Bounds on the spread of a 5σ hole in BiN

BiN has a bond of 1.90 Å, with z pointing from Bi to N. Ĥ is the Coulomb Hamiltonian of 10 electrons (20 more are frozen) in 9 orbitals: 5σ² 6σ² 7σ² 3π⁴ of Hartree–Fock (RHF) in def2-TZVP (whose core potential replaces a further 60 electrons, not counted in the labels), and the span of their 4 most occupied MP2 natural virtuals. Its rounded integrals define a finite-basis problem, not the continuum one. Energies are in eV, with totals counted from E(RHF) = −267.902 Eh. The Fock levels are 5σ −27.24, 6σ −18.15, 7σ −10.84, 3π −9.46, 4π 2.52, 8σ 9.69 and 9σ 22.95. Percentages are uncertified weights of vectors in excitations i → a of the RHF determinant (only the largest are listed).

ψ is the lowest of 1436 ¹A₁ states (in C₂v). An electron is suddenly removed from 5σ. Bound the probability F(t) that the ion is left less than t above ψ, from k Lanczos steps on the normalized hole state. Their diagonal and off-diagonal elements a_k and b_k are fixed by its first 2k energy moments (ψ comes from an untimed, verified diagonalization). Bounds are rounded outwards. Widths are taken from the printed bounds; other table entries, intermediate steps and diagnostics use unrounded values.

The 5σ spin orbital has occupation 0.9926, and its hole spreads over 2308 ²A₁ states with mean a₁ = 27.514, against Koopmans' 27.24. The variance, b₁² = 7.915², is 28% 5σ 3π → 4π, 14% 5σ 7σ → 8σ and 12% 6σ 3π → 4π. By Cantelli, F(20) ≤ 7.915²/(7.915² + 7.514²) < 0.527 and F(44) ≥ 16.486²/(7.915² + 16.486²) ≈ 0.812.

With a₂ = 45.748 and b₂ = 18.006, the orthonormal polynomials at t = 32 are p₁ = 4.486/7.915 = 0.5668 and p₂ = (−13.748×0.5668 − 7.915)/18.006 = −0.8723. So a line at 32 can hold at most 1/(1 + 0.5668² + 0.8723²) ≈ 0.481. It does so when the Lanczos matrix is extended to 3×3 with the diagonal element 32 − 18.006×0.5668/(−0.8723) ≈ 43.7, which gives the rounded weights 0.4940 at 21.3, 0.4803 at 32 and 0.0258 at 63.7. By the Chebyshev–Markov–Stieltjes inequalities, its weight below t, without and with that line, encloses the true one: F(32) is in [0.493, 0.975]. No gap is needed.

The chain goes on with (a, b) = (55.3, 25.3), (66.9, 31.4), …, and 32 steps take 74 ms. The table bounds F(t), and its last row the most that any cell of a fine partition of the energy axis can hold:
t | k = 1 | k = 2 | k = 4 | k = 8 | k = 16 | k = 32
20 | [0, 0.527] | [0, 0.365] | [0, 0.320] | [0.003, 0.243] | [0.006, 0.211] | [0.019, 0.176]
24 | [0, 0.836] | [0, 0.830] | [0.022, 0.756] | [0.054, 0.696] | [0.159, 0.534] | [0.216, 0.393]
26 | [0, 0.965] | [0.016, 0.936] | [0.126, 0.861] | [0.205, 0.805] | [0.258, 0.756] | [0.337, 0.693]
28 | [0.003, 1] | [0.158, 0.957] | [0.270, 0.919] | [0.364, 0.876] | [0.476, 0.829] | [0.598, 0.783]
30 | [0.089, 1] | [0.345, 0.967] | [0.408, 0.950] | [0.497, 0.920] | [0.643, 0.863] | [0.719, 0.816]
32 | [0.242, 1] | [0.493, 0.975] | [0.530, 0.964] | [0.613, 0.942] | [0.722, 0.898] | [0.763, 0.863]
36 | [0.534, 1] | [0.672, 0.987] | [0.716, 0.977] | [0.782, 0.960] | [0.822, 0.944] | [0.862, 0.926]
44 | [0.812, 1] | [0.825, 1] | [0.880, 0.991] | [0.903, 0.984] | [0.927, 0.973] | [0.942, 0.964]
any one line | ≤ 1 | ≤ 0.93 | ≤ 0.76 | ≤ 0.65 | ≤ 0.50 | ≤ 0.37

Diagonalization (uncertified) finds the main lines 0.11 at 19.65 (35% 6σ 3π → 4π), 0.10 at 21.28 (33% 7σ 3π² → 4π²), 0.083 at 24.98 (71% 3π³ → 4π 8σ) and 0.18 at 25.46 (18% 3π³ → 4π 8σ). The widest interval left, at t = 26, is 0.54 eV from the line at 25.46. At k = 32, the moments prove that no state of the ion holds half of the 5σ hole, so the orbital picture fails for it.

For each hole, the same bounds on F at a window's two ends bound the weight in it:
hole | occupation | a₁ | b₁ | k | heaviest Ritz line | window | weight in it
5σ | 0.993 | 27.51 | 7.92 | 32 | 0.287 at 24.78 | 23 to 27 | [0.176, 0.561]
6σ | 0.994 | 18.34 | 5.70 | 32 | 0.525 at 16.19 | 14 to 18 | [0.600, 0.754]
7σ | 0.976 | 11.52 | 6.77 | 32 | 0.833 at 9.33 | 7 to 11 | [0.832, 0.834]
3π | 0.937 | 10.79 | 5.51 | 32 | 0.914 at 9.47 | 7 to 11 | [0.913, 0.915]